Moment hierarchy for the transverse-field Ising model on a 1/5-depleted face-centred cubic lattice, J = (1, 0.2, −0.8, 0.2), h = 0.8

Spins 1/2 with Pauli matrices X, Y, Z sit on an infinite face-centred cubic lattice with 1/5 of its sites removed. Its 3D cell has four sites (A1 to A4), and A2(0,−1,0) is A2 shifted by (0,−1,0) cells. Each cell's 18 bonds form four symmetry classes:
class 1, J₁ = 1: A1–A4, A2–A3 (making dimers)
class 2, J₂ = 0.2: A1–A2(0,−1,0), A1–A3(0,0,−1), A2–A4(−1,0,−1), A3–A4(−1,−1,0) (making squares)
class 3, J₃ = −0.8: A1–A2, A1–A2(1,0,0), A1–A3, A1–A3(1,0,0), A2–A4, A2–A4(−1,0,0), A3–A4, A3–A4(−1,0,0) (making one-dimensional strands)
class 4, J₄ = 0.2: A1–A4(0,0,−1), A1–A4(−1,0,−1), A2–A3(0,1,0), A2–A3(1,1,0) (making chains)
H = Σ J ZᵢZⱼ − h Σ Xᵢ counts each bond once, with h = 0.8. Bound the ground-state energy per site, e.

Bounds and proved ranges are rounded outwards (lower ends down, upper ends up). Gaps and percentages come from the printed numbers.

Let z₁, z₂, z₃, z₄ be the means of ⟨ZZ⟩ over each class and x that of ⟨X⟩ over the sites. Then e = 0.5 z₁ + 0.2 z₂ − 1.6 z₃ + 0.2 z₄ − 0.8 x. A site's X term anticommutes with its half of its bonds, of norm 2.5. Their squares add, so e ≥ −√(0.8² + 2.5²) ≥ −2.6249.

Any state bounds e from above. These repeat a unit along the given cell vectors, perhaps with commuting or disjoint gates on top, so that interval arithmetic can evaluate them on the infinite lattice.
optimized unit | repeated by | e ≤
eight unentangled spins | (1,1,1) (1,0,0) (0,1,−1) | −1.6066
eight spins with 36 commuting gates exp(−iθSᶻSᶻ), one a bond, in local axes | (1,1,1) (1,0,0) (0,1,−1) | −1.6075
two 12-site clusters | (2,1,−1) (1,1,1) (1,−1,1) | −1.6074
one 16-site cluster joined by two 4-site gates | (1,1,1) (1,1,−1) (1,−1,1) | −1.6075

The matrix ⟨P†Q⟩ over any list of operators is positive semidefinite in every state. A ground state averaged over symmetries keeps its energy, so entries can be equated under translations and 8 point operations, and many vanish or coincide by spin symmetries and time reversal. Optimizing over the remaining entries, or moments, is a semidefinite program, whose dual certificate is verified in interval arithmetic. The list is centred on A1, with 1 included, and reach is the sum of an operator's sites' distances from the centre, in bonds. For example, with A1, A4, A2(0,−1,0), A2 as sites 0 to 3, the matrix's real part includes
P \ Q | Z₀ | Z₁ | Z₂ | Z₃ | iY₀
Z₀ | 1 | z₁ | z₂ | z₃ | x
Z₁ | z₁ | 1 | ⟨Z₁Z₂⟩ | z₃ | 0
Z₂ | z₂ | ⟨Z₁Z₂⟩ | 1 | ⟨Z₂Z₃⟩ | 0
Z₃ | z₃ | z₃ | ⟨Z₂Z₃⟩ | 1 | 0
iY₀ | x | 0 | 0 | 0 | 1

rung | operators added (how many) | moments | e ≥ | relative gap to −1.6075 | uncertified z₁, z₂, z₃, z₄, x | seconds
1 | X, Y, Z to reach 1 (30); H's own bond strings to reach 1 (9) | 79 | −1.6264 | 1.2% | 0.89, −0.90, 0.91, −0.90, 0.32 | <0.1
2 | X, Y, Z to reach 2 (123); H's own bond strings to reach 2 (21) | 478 | −1.6191 | 0.72% | 0.90, −0.91, 0.92, −0.91, 0.30 | 0.2
3 | other Pauli strings on bonds to reach 1 (72) | 1216 | −1.6089 | 0.087% | 0.92, −0.92, 0.92, −0.92, 0.28 | 1
4 | H's own bond strings to reach 4 (117); other Pauli strings on bonds to reach 2 (168) | 4197 | −1.6081 | 0.037% | 0.92, −0.92, 0.93, −0.92, 0.27 | 24

Starting from rung 3's −1.6089, each group of operators is either dropped or extended by one shell, and the extensions' gains were used to choose rung 4:
operators | e ≥ if dropped | next reach (how many) | moments | e ≥ if extended
X, Y, Z | −1.6100 | 3 (336) | 3106 | −1.6085
H's own bond strings | −1.6090 | 3 (69) | 2007 | −1.6085
other Pauli strings on bonds | −1.6191 | 2 (168) | 2375 | −1.6082
Dropping other Pauli strings on bonds costs most, 0.0102 or 729% of that rung's gap. Of the extensions that were run, that of other Pauli strings on bonds gains most, 0.0007 or 50% of that rung's gap.

Rung 4 raises the −2.6249 found by hand to −1.6081, with a separate certificate that isn't printed. So −1.6081 ≤ e ≤ −1.6075. Diagonalizing 16 sites with periods (2,0,0) (1,1,1) (0,1,−1) gives an uncertified −1.6076. Minimizing and maximizing a mean under rung 3 and e ≤ −1.6075 bounds it too.
symmetry-averaged mean | rung 4, uncertified | best trial state | proved range
z₁ | 0.923 | 0.925 | 0.900 to 0.940
z₂ | −0.924 | −0.926 | −0.941 to −0.903
z₃ | 0.926 | 0.927 | not run
z₄ | −0.924 | −0.926 | not run
x | 0.274 | 0.271 | 0.245 to 0.309
ZZ on A1–A1(1,0,0) (2 steps) | 0.925 | not run | 0.903 to 0.941
ZZ on A1–A2(0,0,−1) (2 steps) | −0.924 | not run | −0.941 to −0.901
ZZ on A1–A4(0,1,−1) (3 steps) | 0.925 | not run | 0.894 to 0.942
ZZ on A1–A4(0,−1,−1) (3 steps) | 0.924 | not run | not run
ZZ on A1–A1(2,0,0) (4 steps) | 0.925 | not run | not run

At other values of h, rung 3 and a state with commuting gates, its repeating unit and angles chosen afresh for each row, give these bounds, beside some of the rung's uncertified means:
h | e ≥ | e ≤ | relative gap | x | ZZ on A1–A1(1,0,0)
0.2 | −1.5067 | −1.5066 | 0.0066% | 0.07 | 1.00
0.4 | −1.5269 | −1.5267 | 0.013% | 0.13 | 0.98
0.6 | −1.5608 | −1.5602 | 0.038% | 0.20 | 0.96
1 | −1.6717 | −1.6689 | 0.17% | 0.35 | 0.88
1.2 | −1.7495 | −1.7446 | 0.28% | 0.43 | 0.82
1.6 | −1.9526 | −1.9412 | 0.59% | 0.59 | 0.65